Building Bazley's bound for ¹Σg⁺, ³Σu⁺ and ¹Σu⁺ in two electrons on two charges 3/2 at R = 3 bohr

Two electrons move in the continuum around fixed point charges: X(1) and X(2) are a distance R apart, where R = 3. In atomic units Ĥ = h₁ + h₂ + 1/r₁₂, with h = −∇²/2 − (3/2)/r_X(1) − (3/2)/r_X(2). Energies omit the Coulomb energy among the centres, (9/4)/3 = 0.75. The point group is D∞h, of whose rotations about the z axis only multiples of 45° are used to sort the states. In each of the sectors ¹Σg⁺ (totally symmetric), ³Σu⁺ (transforming like z) and ¹Σu⁺, the levels are E₀ ≤ E₁ ≤ …, with each multiplet counted once. Which configurations carry the lower bound on E₀?

Bounds are rounded outwards (lower ones down, upper ones up). Gaps and percentages come from the printed numbers.

The states of h below −0.223 are counted by the eigenvalues above 1 of its Birman–Schwinger kernel. Expanding that in 1300 Sturmians, with a bound on the rest, shows that eigenvalue number 30 is at most 0.978, so there are only 29: 5×σg + 4×σu + 4×πu + 2×πg + 2×δg + δu + φu. Gaussian orbitals |i⟩ approximate those, and 2×σg + πg + σu + πu more, marked °, allow for correlation. Bounds on their residuals prove h ≥ Σ eᵢ|i⟩⟨i| − 0.223(1 − P), where P projects on all 36. These are the main ones used below, with their radius about the centre of charge and their e:

orbital | √⟨r²⟩ | e
1σg | 1.72 | −1.7015
1σu | 1.89 | −1.5460
2σg | 2.65 | −0.6696
3σg | 3.9 | −0.6217
2σu | 4.4 | −0.5414
4σg | 6.1 | −0.3421
5σg | 7.3 | −0.3288
4σu | 8.1 | −0.2906
6σg° | 4.3 | −0.1723
7σg° | 4.1 | −0.1330
5σu° | 4.4 | −0.0634

Without repulsion a configuration has its bare energy, the sum of its e. A state with an electron outside P is only known to lie above −1.7015 − 0.223 = −1.9245, a ceiling on every bound from these orbitals. Bazley's projection restores part of the repulsion: by Cauchy–Schwarz, 1/r₁₂ is at least the operator that is (Q r₁₂ Q)⁻¹ on a set Q of configurations and 0 elsewhere, so that replacement lowers every level. A bound is set either by an eigenvalue of the matrix inside Q or by something left outside. Q starts from the lowest configuration. Each later step adds the lowest one outside if that holds the bound down, and otherwise the one that gains most at that step. The first few give a certificate: with their bare energies D on a diagonal and a rounded matrix M ≥ Q r₁₂ Q, completing squares in D + M⁻¹ − x leaves as many negative ones as there are eigenvalues below x. That is done with the exact M⁻¹ and shown rounded, without terms under 0.0005, and rounding M and x can leave it a little below the table's row for the same configurations. The conclusions use each table's last row, and not these short certificates.

¹Σg⁺ has 7·8/2 (σg⊗σg) + 5·6/2 (σu⊗σu) + 5·6/2 (πu⊗πu) + 3·4/2 (πg⊗πg) + 2·3/2 (δg⊗δg) + 1·2/2 (δu⊗δu) + 1·2/2 (φu⊗φu) = 69 configurations. From above, 128 correlated Gaussians give −2.9455, which leaves 0.4575 to recover from bare (1σg)².

added to Q | its bare energy | bound set by | E₀ ≥ | recovered
(1σg)² | −1.7015 − 1.7015 = −3.4030 | (1σu)² | −3.0920 | 68.0%
(1σu)² | −1.5460 − 1.5460 = −3.0920 | Q's matrix | −2.9704 | 94.6%
1σg 3σg | −1.7015 − 0.6217 = −2.3232 | Q's matrix | −2.9649 | 95.8%
1σg 7σg° | −1.7015 − 0.1330 = −1.8345 | Q's matrix | −2.9623 | 96.3%
1σg 5σg | −1.7015 − 0.3288 = −2.0303 | Q's matrix | −2.9598 | 96.9%
1σg 2σg | −1.7015 − 0.6696 = −2.3711 | Q's matrix | −2.9579 | 97.3%
1σg 6σg° | −1.7015 − 0.1723 = −1.8738 | Q's matrix | −2.9563 | 97.6%
all 69 |  | Q's matrix | −2.9510 | 98.8%

For the first three, with x = −2.967:

rows of M | rows of M⁻¹, to four decimals | diagonal of D + M⁻¹ − x
2.20  −0.84  −0.43 | 0.5365  0.1881  0.0520 | 0.1005
−0.84  2.36  0.13 | 0.1881  0.4904  0.0043 | 0.3654
−0.43  0.13  3.97 | 0.0520  0.0043  0.2574 | 0.9012

The quadratic form is about 0.901(v₃ + 0.058v₁ + 0.005v₂)² + 0.365(v₂ + 0.514v₁)² + 0.0010v₁². Outside Q nothing is below 1σg 2σg at −2.3711, so E₀ ≥ −2.967, against the table's −2.9649.

³Σu⁺ has 7·5 (σg⊗σu) + 5·3 (πu⊗πg) + 2·1 (δg⊗δu) = 52 configurations. From above, 128 correlated Gaussians give −2.9071, which leaves 0.3404 to recover from bare 1σg 1σu.

added to Q | its bare energy | bound set by | E₀ ≥ | recovered
1σg 1σu | −1.7015 − 1.5460 = −3.2475 | Q's matrix | −2.9275 | 94.0%
1σu 2σg | −1.5460 − 0.6696 = −2.2156 | Q's matrix | −2.9224 | 95.5%
1σu 3σg | −1.5460 − 0.6217 = −2.1677 | Q's matrix | −2.9195 | 96.4%
1σu 6σg° | −1.5460 − 0.1723 = −1.7183 | Q's matrix | −2.9180 | 96.8%
1σu 4σg | −1.5460 − 0.3421 = −1.8881 | Q's matrix | −2.9166 | 97.2%
1σg 2σu | −1.7015 − 0.5414 = −2.2429 | Q's matrix | −2.9153 | 97.6%
1σg 5σu° | −1.7015 − 0.0634 = −1.7649 | Q's matrix | −2.9139 | 98.0%
all 52 |  | Q's matrix | −2.9097 | 99.2%

For the first three, with x = −2.922:

rows of M | rows of M⁻¹, to four decimals | diagonal of D + M⁻¹ − x
3.14  −0.47  −0.38 | 0.3296  0.0492  0.0310 | 0.0041
−0.47  3.17  −0.03 | 0.0492  0.3228  0.0069 | 1.0292
−0.38  −0.03  4.09 | 0.0310  0.0069  0.2474 | 1.0017

The quadratic form is about 1.029(v₂ + 0.048v₁ + 0.007v₃)² + 1.002(v₃ + 0.031v₁)² + 0.0008v₁². Outside Q nothing is below 1σg 2σu at −2.2429, so E₀ ≥ −2.922, against the table's −2.9195.

¹Σu⁺ has 7·5 (σg⊗σu) + 5·3 (πu⊗πg) + 2·1 (δg⊗δu) = 52 configurations. From above, 256 correlated Gaussians give −2.4391, which leaves 0.8084 to recover from bare 1σg 1σu.

added to Q | its bare energy | bound set by | E₀ ≥ | recovered
1σg 1σu | −1.7015 − 1.5460 = −3.2475 | Q's matrix | −2.5507 | 86.2%
1σu 2σg | −1.5460 − 0.6696 = −2.2156 | Q's matrix | −2.5420 | 87.3%
1σg 2σu | −1.7015 − 0.5414 = −2.2429 | Q's matrix | −2.5365 | 88.0%
1σg 5σu° | −1.7015 − 0.0634 = −1.7649 | Q's matrix | −2.5314 | 88.6%
1σu 7σg° | −1.5460 − 0.1330 = −1.6790 | Q's matrix | −2.5259 | 89.3%
1σu 3σg | −1.5460 − 0.6217 = −2.1677 | Q's matrix | −2.5209 | 89.9%
1σg 4σu | −1.7015 − 0.2906 = −1.9921 | Q's matrix | −2.5168 | 90.4%
all 52 |  | Q's matrix | −2.4886 | 93.9%

For the first three, with x = −2.538:

rows of M | rows of M⁻¹, to four decimals | diagonal of D + M⁻¹ − x
1.436  −0.320  0.312 | 0.7239  0.0788  −0.0458 | 0.0144
−0.320  2.756  −0.317 | 0.0788  0.3745  0.0215 | 0.6969
0.312  −0.317  4.383 | −0.0458  0.0215  0.2330 | 0.5281

The quadratic form is about 0.697(v₂ + 0.113v₁ + 0.031v₃)² + 0.527(v₃ − 0.092v₁)² + 0.0011v₁². Outside Q nothing is below 1σu 3σg at −2.1677, so E₀ ≥ −2.538, against the table's −2.5365.

Taking out of the full Q every configuration with an orbital of one symmetry lowers the bounds by:

orbitals | ¹Σg⁺ | ³Σu⁺ | ¹Σu⁺
σg | 0.4520 (to bare (1σg)²) | 0.3378 (to bare 1σg 1σu) | 0.7589 (to bare 1σg 1σu)
σu | 0.1410 (to bare (1σu)²) | 0.3378 (to bare 1σg 1σu) | 0.7589 (to bare 1σg 1σu)
πu | 0.0036 | 0.0010 | 0.0149
πg | 0.0003 | 0.0010 | 0.0149
δg | under 0.0001 | under 0.0001 | under 0.0001
δu | under 0.0001 | under 0.0001 | under 0.0001
φu | under 0.0001 | unused | unused

The full bounds took 24 s. In the vector that attains each (uncertified), the slack comes from the projected repulsion and from replacing h by e. Those two parts reach from the unrounded bound up to that vector's own true energy, and so need not add up to the gap to the Gaussians' upper bound. That gap is also given relative to the ionization energy (the ion's ground energy, from a separate trial function, less this level's upper bound: −1.701 + 2.945 = 1.244 for ¹Σg⁺, −1.701 + 2.907 = 1.206 for ³Σu⁺, −1.701 + 2.439 = 0.738 for ¹Σu⁺).

sector | leading weights | true − projected repulsion | ⟨h₁ + h₂⟩ − bare | gap
¹Σg⁺ | (1σg)² 0.768, (1σu)² 0.222, 1σg 3σg 0.0042 | 0.3785 − 0.3722 = 0.0063 | 0.0009 | 0.0055 (0.44%)
³Σu⁺ | 1σg 1σu 0.993, 1σu 2σg 0.0030, 1σu 3σg 0.0012 | 0.3325 − 0.3301 = 0.0024 | 0.0007 | 0.0026 (0.22%)
¹Σu⁺ | 1σg 1σu 0.933, 1σg 2σu 0.023, 1σu 2σg 0.019 | 0.7416 − 0.6814 = 0.0602 | 0.0073 | 0.0495 (6.7%)